A spin-1 Coulomb problem with spin–orbit coupling along one axis, in a Zeeman field

In effective atomic units, H = ½p² + S_yp_z − 0.05S_z − 1/r, with spin-1 matrices S. Enclose E, the lowest level with L_z = m = 0 and odd parity under z → −z combined with 2S_z² − 1, in the 3D continuum.

Bounds, including intermediate ones, are rounded outwards (lower ones down, upper ones up). Gaps and percentages come from the printed numbers.

Without the attraction, H₀ has the lowest band ½p² − √(p_z² + 0.05²). At its minimum the spin makes an angle with the field whose cosine is 0.05, and the energy is E₀ = −1²/2 − 0.05²/2 = −0.50125.

Absorbing the coupling into a matrix gauge field costs at most 1/2, so the diamagnetic inequality gives E ≥ −0.5 − 0.5 − 0.05 = −1.05. Giving 0.245p² to the attraction puts its lowest level in this sector, n = 1, at −0.5/0.49. Then the band of H₀ − 0.245p² starts at −1²/1.02 − 0.51·0.05²/2 ≥ −0.9811. Together, E ≥ −2.0016. From above, the trial function e^(−λr) with nℓ, spin = 1s, 0 has ⟨H⟩ = 0.5λ² − λ, and λ = 1 gives E ≤ −0.5.

To prove E ≥ ε, show that H − ε has no negative eigenvalue. For a share t of the kinetic energy, write H − ε = [t(p² + λ²)/2 − 1/r] + W. The bracket is diagonal in the Sturmians, which are Coulomb functions with the common exponent λ and ⟨1/r⟩ = 1. Its entries are tλn − 1, with n = radial nodes + ℓ + 1, so only the first few are negative. If W ≥ 0, then W ≥ WP(PWP)⁻¹PW for any projector P (Aronszajn), and with P on a few Sturmians that leaves a finite matrix. For one function φ, with w = ⟨s, Wφ⟩ on each Sturmian s, the determinant changes sign, so that one negative eigenvalue is lifted, if ⟨φ, Wφ⟩ + Σw²/(tλn − 1) < 0. Sturmians left out of a table have w = 0.

Take t = 0.36, λ = 1.8 and ε = −1.37. Then the band of H₀ − 0.18p² starts at −1²/1.28 − 0.64·0.05²/2 = −0.78205. That is at least ε + tλ²/2 = −0.7868, so W ≥ 0. For the single Sturmian φ with nℓ, spin = 1s, 0, which S_z annihilates,
  Wφ = [1.152/r − 0.25 + S_yp_z]φ.
The table has each operator's element between s and φ at λ = 1. By scaling, w is their sum with the weights −0.25/1.8 ≈ −0.13889 and 1, plus 1.152 for s = φ.
s (nℓ, spin) | overlap | S_yp_z | w | tλn − 1 | w²/(tλn − 1)
1s, 0 | 1 | 0 | 1.013 | −0.352 | −2.915
2s, 0 | −√2/2 | 0 | 0.09821 | 0.296 | 0.03259
2p, +1 | 0 | 1/2 | 0.5000 | 0.296 | 0.8446
2p, −1 | 0 | −1/2 | −0.5000 | 0.296 | 0.8446
The last column and ⟨φ, Wφ⟩ = 1.013 add up to −0.18 < 0. That lifts the bracket's only negative entry, so E ≥ −1.37.

Now P takes all Sturmians with n ≤ N. The upper bound is Rayleigh–Ritz's in the same shells, with its own λ, and both are checked in interval arithmetic.
N | functions | λ | t | lower | upper | gap/binding | seconds, given λ
1 | 1 | 1.6 | 0.4 | −1.35 | −0.50 | 1.7 | 0.009
2 | 4 | 1.5 | 0.33 | −1.14 | −0.85 | 0.58 | 0.009
3 | 8 | 1.5 | 0.29 | −1.043 | −0.959 | 0.17 | 0.009
5 | 21 | 1.5 | 0.276 | −1.0032 | −0.9979 | 0.011 | 0.01
7 | 40 | 1.5 | 0.275 | −1.00089 | −1.00061 | 5.6e-4 | 0.02
10 | 80 | 1.5 | 0.275 | −1.00077619 | −1.0007735 | 5.4e-6 | 0.02
14 | 154 | 1.5 | 0.27 | −1.0007752016 | −1.0007751969 | 9.4e-9 | 0.03
The binding energy obeys 0.4995251969 ≤ E₀ − E ≤ 0.4995252016, and relative gaps use its lower end. The earlier lower bounds fall short of the best upper one by 9.9% (diamagnetic inequality), 200% (shared kinetic energy) and 74% (one-function projection).

Perturbation theory from −1/2 adds −0.5 (ℓ = 1) at second order. Its total, −1.000000, is above the best upper bound by 0.16% of the binding energy.

Keeping only the lowest angular momenta, at N = 7 and the same λ, with t searched afresh:
max ℓ | its weight in ψ at N = 14 (uncertified) | lower | upper
0 | 0.4990 | −1.38 | −0.49
1 | 0.3421 | −1.13 | −0.86
2 | 0.1167 | −1.038 | −0.967
3 | 0.0321 | −1.0104 | −0.9924
4 | 0.0078 | −1.0027 | −0.9987

The best Ritz function's moments (uncertified), with the first trial's in brackets, are ⟨1/r⟩ ≈ 0.999 (1.00), ⟨r⟩ ≈ 1.50 (1.50), ⟨S_yp_z⟩ ≈ −0.999 (0) and ⟨S_z⟩ ≈ 0.0310 (0).

Other levels, bounded the same way:
sector | level | lower | upper | level − E ≥ | ≤
m = 0, even parity | 1 | −1.00248 | −1.00247 | −0.00171 | −0.00169
m = 1, even parity | 1 | −0.62635 | −0.62634 | 0.37442 | 0.37444
m = 1, odd parity | 1 | −0.62629 | −0.62628 | 0.37448 | 0.37450

Varying a factor on the coupling:
factor | E₀ | binding at least | at most
0.3 | −53/900 | 0.48650 | 0.48651
0.7 | −0.2476 | 0.49830 | 0.49832
1 | −0.50125 | 0.49952 | 0.49953
1.4 | −0.9806 | 0.49990 | 0.49991